Raising a lower bound one three-body moment at a time: the out-of-plane π electrons of propadienone with its C1–C2 bond stretched to 2.45 Å, with one electron removed

Propadienone (C₃H₂O, SMILES C=C=C=O, with its heavy atoms numbered from the left), with its C1–C2 bond stretched from 1.31 to 2.45 Å. Bond lengths in Å: C2–C3 1.27; C3–O 1.17. We keep 4 electrons in 4 atom-centred combinations of RHF/6-31G* orbitals, and freeze the other 24. They are 1 = p(C1), 2 = p(C2), 3 = p(C3), 4 = p(O).

Let a_p and b_p remove an up and a down electron from orbital p, and E_pq = a_p†a_q + b_p†b_q. Then H = Σ h_pq E_pq + ½ Σ (pq|rs) (E_pq E_rs − δ_qr E_ps) is defined by these rounded integrals, with h_pq = h_qp and (pq|rs) = (qp|rs) = (rs|pq). Any others are set to zero. That can drop small repulsion integrals, apart from their mean field, which we add to h. With that and the rounding, this H is only a model of the active space. Energies are in millihartree.
h11 = −836, h22 = −1017, h33 = −1272, h44 = −1512, h12 = −21, h13 = 11, h14 = −6, h23 = −151, h24 = 26, h34 = −182
(11|11) = 568, (11|22) = 210, (11|33) = 142, (11|44) = 110, (22|22) = 602, (22|33) = 343, (22|44) = 208, (33|33) = 662, (33|44) = 391, (44|44) = 823
(12|12) = 2, (23|23) = 6, (34|34) = 7
(11|12) = −12, (11|13) = −2, (11|14) = 5, (11|34) = −2, (22|12) = −13, (22|13) = 2, (22|14) = −2, (22|23) = −6, (22|24) = 10, (22|34) = −9, (33|12) = −3, (33|13) = −2, (33|23) = −11, (33|34) = −3, (44|13) = −4, (44|14) = 7, (44|23) = −12, (44|24) = 9, (44|34) = −9

Here we take one electron away, and keep the same orbitals and geometry.

E₀ is the lowest energy of this finite-basis H for N↑ = 2 up and N↓ = 1 down electrons. Write u_p = a_p†a_p and d_p = b_p†b_p for the occupations. ⟨H⟩ is linear in the moments, the expectation values of normal-ordered products, which make up the reduced density matrices (RDMs). As H is real, we can take the state to be real, so that a product and its adjoint have the same moment. Minimizing ⟨H⟩ over all values of the moments that meet a chosen set of necessary conditions is a semidefinite program, and gives a lower bound (the variational 2-RDM method, or bootstrap).

The N-representability conditions that we impose are:
- Sum rules: ⟨(N↑ − 2)X⟩ = ⟨(N↓ − 1)X⟩ = 0, where X is 1, a_p†a_q or b_p†b_q.
- Products of occupations have the moments of some probability distribution over determinants. Any other moment has the box bounds ±0.5.
- The square O†O has ⟨O†O⟩ ≥ 0 for every real combination O of the operators in a chosen basis, so that their moment matrix ⟨A†B⟩ is positive semidefinite. It has a block for each way of changing N↑ and N↓: a†a (with b†b and 1), a†b, b†a, aa, ba, bb, a†a†, a†b†, b†b†, a, b, a† and b†. Complete blocks give the P (pair), Q (hole pair) and G (particle–hole) conditions.

This H is small enough to diagonalize, so we do that first. To make a trial state, we take the main kets of the exact lowest state, and optimize and round their amplitudes. This trial state, which we don't normalize, gives an upper bound. In its kets, pq creates the singlet pair a_p†b_q† + a_q†b_p†, pp creates a_p†b_p†, and a lone p creates a_p†.
ψ = 200|34 1⟩ + 157|44 1⟩ + 99|33 1⟩ + 93|44 2⟩ + 76|34 2⟩ + 75|24 1⟩ + 45|44 3⟩ − 44|33 4⟩ + 37|33 2⟩ + 29|23 1⟩ − 27|22 4⟩ − 23|23 4⟩ − 9|22 3⟩
Its energy is U ≈ −3281.892, and its correlation energy, counted from the determinant of its most occupied natural orbitals, is 38. The orbitals hold 0.80, 0.26, 0.80 and 1.14 electrons. By the gap we mean U minus the lower bound, and by a gain or loss a rise or fall of the lower bound.

Let T be a product that moves one or two electrons, and let Π project on a pattern of occupations of some spin orbitals that T leaves alone, its spectators. The Cauchy–Schwarz inequality gives |⟨ΠT⟩| ≤ √(⟨ΠT†T⟩⟨ΠTT†⟩), which is the condition from a 2×2 moment matrix. For T = a1†a2, say, T†T = u2(1 − u1) and TT† = u1(1 − u2). So the right side has the probabilities of the determinants that ΠT acts on and leads to, and our distribution gives both. With one spectator for a T that moves two electrons, or two for a T that moves one, the left sides for all the patterns share a single new three-body moment z: the average of T times the spectators' occupations. Each confines z to an interval, and if the intervals don't meet, the minimizer is ruled out.

We start with these operators in the basis:
Complete blocks: aa, ba, bb, a†a†, a†b†, b†b†
The bound is then −3290.49.

At each step we add one three-body moment with its inequalities. A candidate's conflict is the highest lower end of its intervals minus the lowest upper end, which is never positive in a true state. We work it out for every new moment whose patterns can all occur. Where it is positive, we shortlist the moments with the largest conflicts, the best by a cheap score that uses ψ, and a few at random. We try each candidate by solving again, and keep the best. Those that we show or work through are picked afterwards: the winner, and a random sample of the others. Choices are made before rounding, and ties or very near ties are broken arbitrarily. Gains, losses and computed bounds follow from the rounded gaps, so a very small gain or loss shows as zero. Moments, matrix entries, weights and other diagnostics are each rounded from unrounded values, so they can disagree in the last digits, or show as zero when small. Numbers are computed in floating point unless they are called proved. Proved bounds are rounded outwards, and the windows between them come from the printed numbers, as do percentages. By the minimizer we mean the optimal moments, taken near their analytic centre if they aren't unique.

Step 1. The gap is 8.60. We try 15 candidates, and show 8.
The off-diagonal moments that lower the minimizer's energy most, relative to ψ, are ⟨b2†b3⟩ = 0.155 (0.138 in ψ; coefficient −302 in ⟨H⟩, counting every term with this moment), ⟨a2†a3⟩ = 0.185 (0.171 in ψ; coefficient −302 in ⟨H⟩), ⟨a2†a4⟩ = 0.02 (0.08 in ψ; coefficient 52 in ⟨H⟩) and ⟨a1†a2⟩ = 0.39 (0.35 in ψ; coefficient −42 in ⟨H⟩).
The minimizer's likeliest determinants have these probabilities (and in ψ): u1u3d4 0.25 (0.25), u1u4d3 0.24 (0.25), u2u4d4 0.23 (0.055), u2u4d3 0.075 (0.062), u1u3d3 0.065 (0.062), u1u4d2 0.037 (0.036), u2u3d4 0.030 (0.036).
(a) Take T = a1†a3 and z = ⟨u2d3T⟩. The minimizer has ⟨T⟩ = 0.0897 (0.068 in ψ; coefficient 22 in ⟨H⟩), ⟨u2T⟩ = −0.0197 (−0.043 in ψ; coefficient 4 in ⟨H⟩) and ⟨d3T⟩ = 0.0731 (0.049 in ψ; coefficient −4 in ⟨H⟩).
For u2 = 1 and d3 = 1, |z| ≤ √(0 × 0.0034) = 0.0000.
For u2 = 1 and d3 = 0, |⟨u2T⟩ − z| ≤ √(0.0302 × 0.00966) = 0.0171, so −0.0368 ≤ z ≤ −0.0026.
For u2 = 0 and d3 = 1, |⟨d3T⟩ − z| ≤ √(0.02389 × 0.2382) = 0.0754, so −0.0023 ≤ z ≤ 0.1485.
For u2 = 0 and d3 = 0, |⟨T⟩ − ⟨u2T⟩ − ⟨d3T⟩ + z| ≤ √(0.02283 × 0.0368) = 0.0290, so −0.0653 ≤ z ≤ −0.0073.
The conflict is 0.0073, and adding z gains 0.08.
(b) Take T = a3†a4 and z = ⟨u1d4T⟩. The minimizer has ⟨T⟩ = 0.391 (0.407 in ψ; coefficient −364 in ⟨H⟩), ⟨u1T⟩ = 0.295 (0.34 in ψ; coefficient −4 in ⟨H⟩) and ⟨d4T⟩ = 0.237 (0.243 in ψ; coefficient −18 in ⟨H⟩).
For u1 = 1 and d4 = 1, |z| ≤ √(0 × 0.25) = 0.000.
For u1 = 1 and d4 = 0, |⟨u1T⟩ − z| ≤ √(0.275 × 0.0713) = 0.140, so 0.155 ≤ z ≤ 0.435.
For u1 = 0 and d4 = 1, |⟨d4T⟩ − z| ≤ √(0.233 × 0.0302) = 0.084, so 0.153 ≤ z ≤ 0.321.
For u1 = 0 and d4 = 0, |⟨T⟩ − ⟨u1T⟩ − ⟨d4T⟩ + z| ≤ √(0.079 × 0) = 0.000, so 0.141 ≤ z ≤ 0.141.
The conflict is 0.155, and adding z gains 5.28.
Other candidates:
T | spectators | conflict | gain
a1†a2 | u3, d4 | 0.14 | 2.19
a2†a3 | u4, d4 | 0.037 | 0.79
a3†a4 | u1, d3 | 0.073 | 2.73
a3†a4 | u2, d3 | 0.073 | 2.73
b2†b3 | u2, u4 | 0.0036 | 0.01
b2†b4 | u3, u4 | 0.013 | 0.56
We keep T = a3†a4 with spectators u1 and d4.

Step 2. The gap is 3.32. We try 19 candidates, and show 9.
(a) Take T = a2†a3 and z = ⟨u1d2T⟩. The minimizer has ⟨T⟩ = 0.1874 (0.171 in ψ; coefficient −302 in ⟨H⟩), ⟨u1T⟩ = 0.1001 (0.113 in ψ; coefficient 0 in ⟨H⟩) and ⟨d2T⟩ = 0.0075 (0.004 in ψ; coefficient −12 in ⟨H⟩).
For u1 = 1 and d2 = 1, |z| ≤ √(0.0057 × 0.00088) = 0.0022.
For u1 = 1 and d2 = 0, |⟨u1T⟩ − z| ≤ √(0.2928 × 0.03273) = 0.0979, so 0.0022 ≤ z ≤ 0.1980.
For u1 = 0 and d2 = 1, |⟨d2T⟩ − z| ≤ √(0.0177 × 0.00237) = 0.0065, so 0.0010 ≤ z ≤ 0.0140.
For u1 = 0 and d2 = 0, |⟨T⟩ − ⟨u1T⟩ − ⟨d2T⟩ + z| ≤ √(0.02520 × 0.1753) = 0.0665, so −0.1463 ≤ z ≤ −0.0133.
The conflict is 0.0155, and adding z gains 1.25.
(b) Take T = a2†b3†b4a3 and z = ⟨u1T⟩. The minimizer has ⟨T⟩ = 0.067 (0.0648 in ψ; coefficient 0 in ⟨H⟩).
For u1 = 1, |z| ≤ √(0.23 × 0.00182) = 0.020.
For u1 = 0, |⟨T⟩ − z| ≤ √(0.0061 × 0.077) = 0.022, so 0.045 ≤ z ≤ 0.089.
The conflict is 0.025, and adding z gains 0.81.
Other candidates:
T | spectators | conflict | gain
a2†a3 | u1, d4 | 0.020 | 1.56
a2†a3 | u4, d3 | 0.0063 | 0.09
a2†a4 | u1, d4 | 0.016 | 1.00
a2†a4 | u3, d4 | 0.016 | 1.00
b2†b3 | u1, u3 | 0.0073 | 0.13
b3†b4 | u2, u4 | 0.0065 | 0.72
a2†b3†b4a3 | u4 | 0.025 | 0.81
We keep T = a2†a3 with spectators u1 and d4.

Step 3. The gap is 1.763. We try 18 candidates, and show 10.
Take T = b2†b4 and z = ⟨u1u4T⟩. The minimizer has ⟨T⟩ = 0.14722 (0.138 in ψ; coefficient 52 in ⟨H⟩), ⟨u1T⟩ = 0.11100 (0.11104 in ψ; coefficient 0 in ⟨H⟩) and ⟨u4T⟩ = 0.10429 (0.097 in ψ; coefficient 18 in ⟨H⟩).
For u1 = 1 and u4 = 1, |z| ≤ √(0.1362 × 0.03731) = 0.07129.
For u1 = 1 and u4 = 0, |⟨u1T⟩ − z| ≤ √(0.2619 × 0.005901) = 0.03931, so 0.07169 ≤ z ≤ 0.15031.
For u1 = 0 and u4 = 1, |⟨u4T⟩ − z| ≤ √(0.09140 × 0.01176) = 0.03279, so 0.07150 ≤ z ≤ 0.13708.
For u1 = 0 and u4 = 0, |⟨T⟩ − ⟨u1T⟩ − ⟨u4T⟩ + z| ≤ √(0.04589 × 0.001023) = 0.00685, so 0.06122 ≤ z ≤ 0.07492.
The conflict is 0.00040, and adding z gains 0.000.
Other candidates:
T | spectators | conflict | gain
a1†a4 | u2, d2 | 0.0040 | 0.003
a2†a3 | u1, d2 | 0.0057 | 0.274
a2†a3 | u1, d3 | 0.0087 | 0.137
b2†b3 | u3, u4 | 0.0034 | 0.101
b3†b4 | u2, u4 | 0.010 | 0.268
b3†b4 | u3, u4 | 0.0037 | 0.111
a2†b3†b4a3 | u1 | 0.016 | 0.572
a2†b3†b4a3 | u4 | 0.016 | 0.572
a1†b4†b3a2 | u3 | 0.022 | 0.328
We keep T = a2†b3†b4a3 with spectator u1.

Step 4. The gap is 1.191. We try 19 candidates, and show 10.
The minimizer's likeliest determinants have these probabilities (and in ψ): u1u4d3 0.25 (0.25), u1u3d4 0.23 (0.25), u1u4d4 0.14 (0.16), u2u4d4 0.073 (0.055), u1u3d3 0.071 (0.062), u2u4d3 0.068 (0.062), u2u3d4 0.047 (0.036).
(a) Take T = a3†a4 and z = ⟨u1d3T⟩. The minimizer has ⟨T⟩ = 0.4031 (0.4066 in ψ; coefficient −364 in ⟨H⟩), ⟨u1T⟩ = 0.3258 (0.337 in ψ; coefficient −4 in ⟨H⟩) and ⟨d3T⟩ = 0.1485 (0.14824 in ψ; coefficient −6 in ⟨H⟩).
For u1 = 1 and d3 = 1, |z| ≤ √(0.2533 × 0.07123) = 0.1343.
For u1 = 1 and d3 = 0, |⟨u1T⟩ − z| ≤ √(0.1835 × 0.2305) = 0.2057, so 0.1201 ≤ z ≤ 0.5315.
For u1 = 0 and d3 = 1, |⟨d3T⟩ − z| ≤ √(0.0681 × 0.00091) = 0.0079, so 0.1406 ≤ z ≤ 0.1564.
For u1 = 0 and d3 = 0, |⟨T⟩ − ⟨u1T⟩ − ⟨d3T⟩ + z| ≤ √(0.0729 × 0.05095) = 0.0609, so 0.0103 ≤ z ≤ 0.1321.
The conflict is 0.0085, and adding z gains 0.085.
(b) Take T = b2†b3 and z = ⟨u2u4T⟩. The minimizer has ⟨T⟩ = 0.1473 (0.138 in ψ; coefficient −302 in ⟨H⟩), ⟨u2T⟩ = 0.0176 (0.0190 in ψ; coefficient −12 in ⟨H⟩) and ⟨u4T⟩ = 0.1267 (0.118 in ψ; coefficient −24 in ⟨H⟩).
For u2 = 1 and u4 = 1, |z| ≤ √(0.068 × 0) = 0.0000.
For u2 = 1 and u4 = 0, |⟨u2T⟩ − z| ≤ √(0.0059 × 0.00433) = 0.0051, so 0.0125 ≤ z ≤ 0.0227.
For u2 = 0 and u4 = 1, |⟨u4T⟩ − z| ≤ √(0.2636 × 0.04956) = 0.1143, so 0.0124 ≤ z ≤ 0.2410.
For u2 = 0 and u4 = 0, |⟨T⟩ − ⟨u2T⟩ − ⟨u4T⟩ + z| ≤ √(0.0712 × 0.00112) = 0.0089, so −0.0119 ≤ z ≤ 0.0059.
The conflict is 0.0125, and adding z gains 0.112.
Other candidates:
T | spectators | conflict | gain
a1†b1†b2a4 | u2 | 0.00032 | 0.000
b2†b3 | u1, u3 | 0.016 | 0.129
b2†b3 | u2, u3 | 0.016 | 0.092
a1†b2†b4a4 | u2 | 0.0076 | 0.114
b3†b4 | u1, u4 | 0.0087 | 0.274
b3†b4 | u2, u4 | 0.0072 | 0.186
a1†b3†b2a2 | u3 | 0.019 | 0.066
a1†b4†b3a2 | u3 | 0.026 | 0.254
We keep T = b3†b4 with spectators u1 and u4.

Step 5. The gap is 0.917. We try 18 candidates, and show 8.
(a) Take T = b2†b3 and z = ⟨u1u2T⟩. The minimizer has ⟨T⟩ = 0.1455 (0.138 in ψ; coefficient −302 in ⟨H⟩), ⟨u1T⟩ = 0.1180 (0.113 in ψ; coefficient 0 in ⟨H⟩) and ⟨u2T⟩ = 0.0179 (0.0190 in ψ; coefficient −12 in ⟨H⟩).
For u1 = 1 and u2 = 1, |z| ≤ √(0.0051 × 0) = 0.0000.
For u1 = 1 and u2 = 0, |⟨u1T⟩ − z| ≤ √(0.3170 × 0.04401) = 0.1181, so −0.0001 ≤ z ≤ 0.2361.
For u1 = 0 and u2 = 1, |⟨u2T⟩ − z| ≤ √(0.0749 × 0.00414) = 0.0176, so 0.0003 ≤ z ≤ 0.0355.
For u1 = 0 and u2 = 0, |⟨T⟩ − ⟨u1T⟩ − ⟨u2T⟩ + z| ≤ √(0.0096 × 0.00582) = 0.0075, so −0.0171 ≤ z ≤ −0.0021.
The conflict is 0.0024, and adding z gains 0.237.
(b) Take T = a1†b4†b3a2 and z = ⟨u4T⟩. The minimizer has ⟨T⟩ = 0.1449 (0.144955 in ψ; coefficient 0 in ⟨H⟩).
For u4 = 1, |z| ≤ √(0.07004 × 0.1466) = 0.1013.
For u4 = 0, |⟨T⟩ − z| ≤ √(0.00490 × 0.2401) = 0.0343, so 0.1106 ≤ z ≤ 0.1792.
The conflict is 0.0093, and adding z gains 0.109.
Other candidates:
T | spectators | conflict | gain
a2†a3 | u1, d3 | 0.0030 | 0.101
b2†b4 | u3, u4 | 0.0048 | 0.141
a2†b2†b4a3 | u4 | 0.0028 | 0.007
a3†b2†b3a4 | u1 | 0.0056 | 0.154
a1†b4†b3a2 | u3 | 0.0093 | 0.109
a1†b4†b3a4 | u3 | 0.0044 | 0.036
We keep T = b2†b3 with spectators u1 and u2.

Step 6. The gap is 0.680. We try 15 candidates, and show 10.
(a) Take T = a2†a3 and z = ⟨u1d2T⟩. The minimizer has ⟨T⟩ = 0.17156 (0.1708 in ψ; coefficient −302 in ⟨H⟩), ⟨u1T⟩ = 0.11043 (0.1129 in ψ; coefficient 0 in ⟨H⟩) and ⟨d2T⟩ = 0.00385 (0.00392 in ψ; coefficient −12 in ⟨H⟩).
For u1 = 1 and d2 = 1, |z| ≤ √(0.0049 × 0.00000010) = 0.00002.
For u1 = 1 and d2 = 0, |⟨u1T⟩ − z| ≤ √(0.3117 × 0.03943) = 0.11086, so −0.00043 ≤ z ≤ 0.22129.
For u1 = 0 and d2 = 1, |⟨d2T⟩ − z| ≤ √(0.00399 × 0.003456) = 0.00371, so 0.00014 ≤ z ≤ 0.00756.
For u1 = 0 and d2 = 0, |⟨T⟩ − ⟨u1T⟩ − ⟨d2T⟩ + z| ≤ √(0.02459 × 0.1278) = 0.05606, so −0.11334 ≤ z ≤ −0.00122.
The conflict is 0.00136, and adding z gains 0.042.
(b) Take T = a1†b4†b3a2 and z = ⟨u3T⟩. The minimizer has ⟨T⟩ = 0.1469 (0.1450 in ψ; coefficient 0 in ⟨H⟩).
For u3 = 1, |z| ≤ √(0.00536 × 0.2450) = 0.0362.
For u3 = 0, |⟨T⟩ − z| ≤ √(0.06712 × 0.1497) = 0.1002, so 0.0467 ≤ z ≤ 0.2471.
The conflict is 0.0105, and adding z gains 0.166.
Other candidates:
T | spectators | conflict | gain
a1†a3 | u2, d3 | 0.0037 | 0.062
a2†a3 | u1, d3 | 0.0018 | 0.047
a2†a3 | u4, d3 | 0.0018 | 0.047
a3†a4 | u1, d2 | 0.0014 | 0.044
a3†a4 | u2, d2 | 0.0014 | 0.044
b2†b4 | u2, u4 | 0.0039 | 0.022
a1†b3†b4a4 | u3 | 0.00031 | 0.001
a1†b4†b3a2 | u4 | 0.010 | 0.166
We keep T = a1†b4†b3a2 with spectator u3.

Step 7. The gap is 0.514. We try 17 candidates, and show 7.
The minimizer's likeliest determinants have these probabilities (and in ψ): u1u4d3 0.25 (0.25), u1u3d4 0.24 (0.25), u1u4d4 0.15 (0.16), u2u4d3 0.065 (0.062), u1u3d3 0.064 (0.062), u2u4d4 0.058 (0.055), u2u3d4 0.040 (0.036).
(a) Take T = a2†a3 and z = ⟨u1d3T⟩. The minimizer has ⟨T⟩ = 0.17163 (0.1708 in ψ; coefficient −302 in ⟨H⟩), ⟨u1T⟩ = 0.11084 (0.1129 in ψ; coefficient 0 in ⟨H⟩) and ⟨d3T⟩ = 0.04684 (0.0457 in ψ; coefficient −22 in ⟨H⟩).
For u1 = 1 and d3 = 1, |z| ≤ √(0.06428 × 0.005257) = 0.01838.
For u1 = 1 and d3 = 0, |⟨u1T⟩ − z| ≤ √(0.2510 × 0.03485) = 0.09353, so 0.01731 ≤ z ≤ 0.20437.
For u1 = 0 and d3 = 1, |⟨d3T⟩ − z| ≤ √(0.01109 × 0.06523) = 0.02690, so 0.01994 ≤ z ≤ 0.07374.
For u1 = 0 and d3 = 0, |⟨T⟩ − ⟨u1T⟩ − ⟨d3T⟩ + z| ≤ √(0.01789 × 0.06258) = 0.03346, so −0.04741 ≤ z ≤ 0.01951.
The conflict is 0.00156, and adding z gains 0.056.
(b) Take T = a1†b4†b2a2 and z = ⟨u3T⟩. The minimizer has ⟨T⟩ = 0.0343 (0.038 in ψ; coefficient 0 in ⟨H⟩).
For u3 = 1, |z| ≤ √(0 × 0.24) = 0.0000.
For u3 = 0, |⟨T⟩ − z| ≤ √(0.00488 × 0.1521) = 0.0272, so 0.0071 ≤ z ≤ 0.0615.
The conflict is 0.0071, and adding z gains 0.007.
Other candidates:
T | spectators | conflict | gain
a3†a4 | u2, d2 | 0.0018 | 0.042
a3†b2†b3a4 | u1 | 0.0065 | 0.065
a3†b2†b3a4 | u2 | 0.0065 | 0.065
a3†b2†b4a4 | u2 | 0.0061 | 0.053
b3†b4 | u2, u4 | 0.0012 | 0.032
We keep T = a3†b2†b3a4 with spectator u1.

Step 8. The gap is 0.449. We try 18 candidates, and show 10.
(a) Take T = a2†a3 and z = ⟨u4d3T⟩. The minimizer has ⟨T⟩ = 0.17189 (0.1708 in ψ; coefficient −302 in ⟨H⟩), ⟨u4T⟩ = 0.06107 (0.0579 in ψ; coefficient −24 in ⟨H⟩) and ⟨d3T⟩ = 0.04618 (0.0457 in ψ; coefficient −22 in ⟨H⟩).
For u4 = 1 and d3 = 1, |z| ≤ √(0.01176 × 0.06536) = 0.02772.
For u4 = 1 and d3 = 0, |⟨u4T⟩ − z| ≤ √(0.01768 × 0.06148) = 0.03297, so 0.02810 ≤ z ≤ 0.09404.
For u4 = 0 and d3 = 1, |⟨d3T⟩ − z| ≤ √(0.06376 × 0.005078) = 0.01799, so 0.02819 ≤ z ≤ 0.06417.
For u4 = 0 and d3 = 0, |⟨T⟩ − ⟨u4T⟩ − ⟨d3T⟩ + z| ≤ √(0.2517 × 0.03541) = 0.09441, so −0.15905 ≤ z ≤ 0.02977.
The conflict is 0.00047, and adding z gains 0.014.
(b) Take T = a2†b1†b4a4 and z = ⟨u3T⟩. The minimizer has ⟨T⟩ = −0.00020 (0.00000 in ψ; coefficient 0 in ⟨H⟩).
For u3 = 1, |z| ≤ √(0.014 × 0.000000000012) = 0.00000.
For u3 = 0, |⟨T⟩ − z| ≤ √(0.15 × 0) = 0.00000, so −0.00020 ≤ z ≤ −0.00020.
The conflict is 0.00020, and adding z gains 0.000.
Other candidates:
T | spectators | conflict | gain
a2†a3 | u1, d2 | 0.0010 | 0.022
a2†a3 | u4, d2 | 0.0010 | 0.022
b1†b3 | u2, u4 | 0.0011 | 0.001
b1†b4 | u1, u4 | 0.0021 | 0.001
b1†b4 | u3, u4 | 0.0021 | 0.001
b2†b4 | u2, u4 | 0.0011 | 0.010
b3†b4 | u2, u4 | 0.00072 | 0.057
b3†b4 | u3, u4 | 0.00031 | 0.028
We keep T = b3†b4 with spectators u2 and u4.

Step 9. The gap is 0.392. We try 16 candidates, and show 7.
(a) Take T = a2†a3 and z = ⟨u1d2T⟩. The minimizer has ⟨T⟩ = 0.17211 (0.1708 in ψ; coefficient −302 in ⟨H⟩), ⟨u1T⟩ = 0.11089 (0.1129 in ψ; coefficient 0 in ⟨H⟩) and ⟨d2T⟩ = 0.00434 (0.0039 in ψ; coefficient −12 in ⟨H⟩).
For u1 = 1 and d2 = 1, |z| ≤ √(0.0055 × 0.0000055) = 0.00017.
For u1 = 1 and d2 = 0, |⟨u1T⟩ − z| ≤ √(0.3111 × 0.04047) = 0.11221, so −0.00132 ≤ z ≤ 0.22310.
For u1 = 0 and d2 = 1, |⟨d2T⟩ − z| ≤ √(0.003898 × 0.00426) = 0.00407, so 0.00027 ≤ z ≤ 0.00841.
For u1 = 0 and d2 = 0, |⟨T⟩ − ⟨u1T⟩ − ⟨d2T⟩ + z| ≤ √(0.02565 × 0.1227) = 0.05610, so −0.11298 ≤ z ≤ −0.00078.
The conflict is 0.00105, and adding z gains 0.023.
(b) Take T = a2†b1†b4a4 and z = ⟨u3T⟩. The minimizer has ⟨T⟩ = −0.00023 (0.00000 in ψ; coefficient 0 in ⟨H⟩).
For u3 = 1, |z| ≤ √(0.014 × 0) = 0.00000.
For u3 = 0, |⟨T⟩ − z| ≤ √(0.15 × 0) = 0.00000, so −0.00023 ≤ z ≤ −0.00023.
The conflict is 0.00023, and adding z gains 0.000.
Other candidates:
T | spectators | conflict | gain
a2†a3 | u4, d3 | 0.00039 | 0.009
b1†b4 | u1, u4 | 0.0029 | 0.003
b1†b4 | u2, u4 | 0.0029 | 0.003
a2†b1†b4a4 | u1 | 0.00023 | 0.000
a3†b4†b2a4 | u2 | 0.0010 | 0.005
We keep T = a2†a3 with spectators u1 and d2.

With 9 three-body moments, the bound is −3282.261 and the gap is 0.369. We stop here to keep the program small. This is what each of the earlier moments is now worth:
T | spectators | gain when added | loss if removed now
a3†a4 | u1, d4 | 5.28 | 1.164
a2†a3 | u1, d4 | 1.56 | 0.349
a2†b3†b4a3 | u1 | 0.572 | 0.157
b3†b4 | u1, u4 | 0.274 | 0.103
b2†b3 | u1, u2 | 0.237 | 0.115
a1†b4†b3a2 | u3 | 0.166 | 0.098
a3†b2†b3a4 | u1 | 0.065 | 0.084
b3†b4 | u2, u4 | 0.057 | 0.058
Adding all the 231 other such moments whose patterns can all occur would leave a gap of 0.210.
For comparison, complete P, Q and G conditions with our distribution over determinants but none of these inequalities would leave a gap of 0.214. Adding the T1 and T2 conditions as well, ⟨O†O + OO†⟩ ≥ 0 for every cubic O, would leave 0.061.

The sum-of-squares certificate for the conditions that we chose, rounded to rational numbers and verified in exact arithmetic, proves E₀ ≥ −3282.261.

With the trial state, we have proved −3282.261 ≤ E₀ ≤ −3281.892, a window of 0.369, or 1.0% of ψ's correlation energy. Our earlier diagonalization gave E₀ ≈ −3281.953, so the lower bound is off by 0.308 and the upper by 0.061.